Md³⁰⁺ with a weaker or stronger exclusion principle

The mendelevium ion Md³⁰⁺ has 71 electrons and a fixed nucleus, with H = Σᵢ(−½∇ᵢ² − 101/rᵢ) + W (continuum, nonrelativistic, atomic units), where W sums 1/rᵢⱼ over 2485 pairs. Suppose that the electrons were fermions with g spin states: g = 2 is the real case, and g = 71 has the same lowest energy as bosons. Bound the lowest energy E(g) for g = 1, 2, 3, 5, 12 and 71.

Bounds on energies and on their ratios are rounded outwards (lower ones down, upper ones up). Gaps and percentages come from the printed numbers.

Without W, shell n holds gn² particles at −5100.5/n²:

g | shell populations | Σ 1/(2n²) | E(g) ≥
1 | 1, 4, 9, 16, 25, 16 | 49/18 | −27770
2 | 2, 8, 18, 32, 11 | 211/50 | −43049
3 | 3, 12, 27, 29 | 173/32 | −55150
5 | 5, 20, 45, 1 | 241/32 | −76827
12 | 12, 48, 11 | 227/18 | −128646
71 | 71 | 71/2 | −362136

Smearing the 71 electrons to Gaussians of width s lowers their repulsion, and their difference from a screening charge (charges q shaped like exp(−r²/a²)) has a positive Coulomb energy. Dropping that square gives Onsager's inequality W ≥ Σᵢu(rᵢ) − D, with u(r) = maxₛ[Σq erf(r/√(a² + s²))/r − 1/(√(2π)s)] and D = ΣΣqq′/√(π(a² + a′²)). That leaves independent electrons, whose lowest levels we add up. This holds for every g, with g(2l + 1) places in each level of −½∇² − 101/r + u.

For g = 1, (q, a) = (2.9, 0.029), (11.1, 0.097), (26.9, 0.27), (29.8, 0.63) gives D ≤ 6171.11 and, per electron, the lower bounds 1s −4742.27, 2s −966.83, 2p³ −955.90, 3s −320.11, 3p³ −313.39, 3d⁵ −300.18, 4s −127.03, 4p³ −123.09, 4d⁵ −115.41, 4f⁷ −104.40, 5s −57.71, 5p³ −55.49, 5d⁵ −51.19, 5f⁷ −45.05, 5g⁹ −37.32, 6s −30.77, 6p³ −29.58, 6d⁵ −27.32, 6f⁷ −24.17, so E(1) ≥ −14698.79 − 6171.11 ≥ −20870. Hartree–Fock for 1s 2s 2p³ 3s 3p³ 3d⁵ 4s 4p³ 4d⁵ 4f⁷ 5s 5p³ 5d⁵ 5f⁷ 5g⁹ 6s 6p³ 6d⁵ 6f⁷ gives E(1) ≤ −20657.

For g = 2, (q, a) = (3.2, 0.019), (13.1, 0.068), (31.9, 0.2), (22.5, 0.44) gives D ≤ 9793.33 (the unrounded sum of self-energies near 215, 1007, 2030, 459 and cross terms near 670, 573, 184, 2232, 747, 1676) and, per electron, the lower bounds 1s² −4548.01, 2s² −837.35, 2p⁶ −815.79, 3s² −244.12, 3p⁶ −232.95, 3d¹⁰ −211.52, 4s² −88.66, 4p⁶ −83.20, 4d¹⁰ −72.84, 4f¹⁴ −58.41, 5s² −41.83, 5p⁶ −39.36, 5d³ −34.82, so E(2) ≥ −22313.54 − 9793.33 ≥ −32107. Hartree–Fock for [Xe] 4f¹⁴ 5d³ gives E(2) ≤ −31653.

For g = 3, (q, a) = (2.1, 0.012), (9, 0.039), (25.1, 0.11), (34.5, 0.3) gives D ≤ 12575.50 and, per electron, the lower bounds 1s³ −4399.22, 2s³ −751.95, 2p⁹ −721.05, 3s³ −204.76, 3p⁹ −190.65, 3d¹⁵ −164.10, 4s³ −74.18, 4p⁹ −68.30, 4d¹⁵ −57.60, 4f² −43.92, so E(3) ≥ −28523.67 − 12575.50 ≥ −41100. Hartree–Fock for 1s³ 2s³ 2p⁹ 3s³ 3p⁹ 3d¹⁵ 4s³ 4p⁹ 4d¹⁵ 4f² gives E(3) ≤ −40442.

For g = 5, (q, a) = (3.6, 0.011), (15.6, 0.042), (36.2, 0.13), (15.5, 0.22) gives D ≤ 18471.41 and, per electron, the lower bounds 1s⁵ −4147.09, 2s⁵ −615.92, 2p¹⁵ −570.86, 3s⁵ −145.44, 3p¹⁵ −128.26, 3d²⁵ −96.61, 4s −57.54, so E(5) ≥ −37501.84 − 18471.41 ≥ −55974. Hartree–Fock for 1s⁵ 2s⁵ 2p¹⁵ 3s⁵ 3p¹⁵ 3d²⁵ 4s gives E(5) ≤ −54918.

For g = 12, (q, a) = (4.4, 0.008), (7.5, 0.018), (41.3, 0.057), (17.5, 0.17) gives D ≤ 32094.25 and, per electron, the lower bounds 1s¹² −3581.78, 2s¹² −407.69, 2p³⁶ −331.98, 3s¹¹ −107.55, so E(12) ≥ −61007.97 − 32094.25 ≥ −93103. Hartree–Fock for 1s¹² 2s¹² 2p³⁶ 3s¹¹ gives E(12) ≤ −90994.

For g = 71, (q, a) = (2.6, 0.0045), (16.6, 0.0094), (36.2, 0.017), (15.6, 0.033) gives D ≤ 118662.31 (the unrounded sum of self-energies near 599, 11695, 30752, 2942 and cross terms near 4673, 6039, 1374, 34905, 8516, 17166) and, per electron, the lower bounds 1s⁷¹ −1608.93, so E(71) ≥ −114234.03 − 118662.31 ≥ −232897. Hartree–Fock for 1s⁷¹ gives E(71) ≤ −224762. By hand, 71 copies of exp(−ζr) with ζ = 101 − 5 × 70/16 = 79.125 give −71ζ²/2 ≤ −222257.

Each gap, split by evaluating the steps in the determinant, against its exchange and self-interaction energy X (uncertified):

g | gap | gap/upper bound's size | smearing loss | dropped square | the rest | X | gap/X
1 | 213 | 1.0% | 78 | 132 | 3 | 371 | 0.57
2 | 454 | 1.4% | 198 | 253 | 3 | 469 | 0.97
3 | 658 | 1.6% | 294 | 359 | 5 | 535 | 1.2
5 | 1056 | 1.9% | 469 | 579 | 8 | 652 | 1.6
12 | 2109 | 2.3% | 902 | 1192 | 15 | 870 | 2.4
71 | 8135 | 3.6% | 3149 | 4926 | 60 | 1680 | 4.8

Thomas–Fermi theory would make E proportional to g^(2/3), which ratios of the bounds can test.

g | (g/2)^(2/3) | E(g)/E(2), certified | that scaling is
1 | 0.630 | 0.643 to 0.660 | too small
3 | 1.310 | 1.259 to 1.299 | too large
5 | 1.842 | 1.710 to 1.769 | too large
12 | 3.302 | 2.834 to 2.942 | too large
71 | 10.802 | 7.000 to 7.358 | too large

So the exclusion principle costs Md³⁰⁺ between 192655 and 201244 hartree.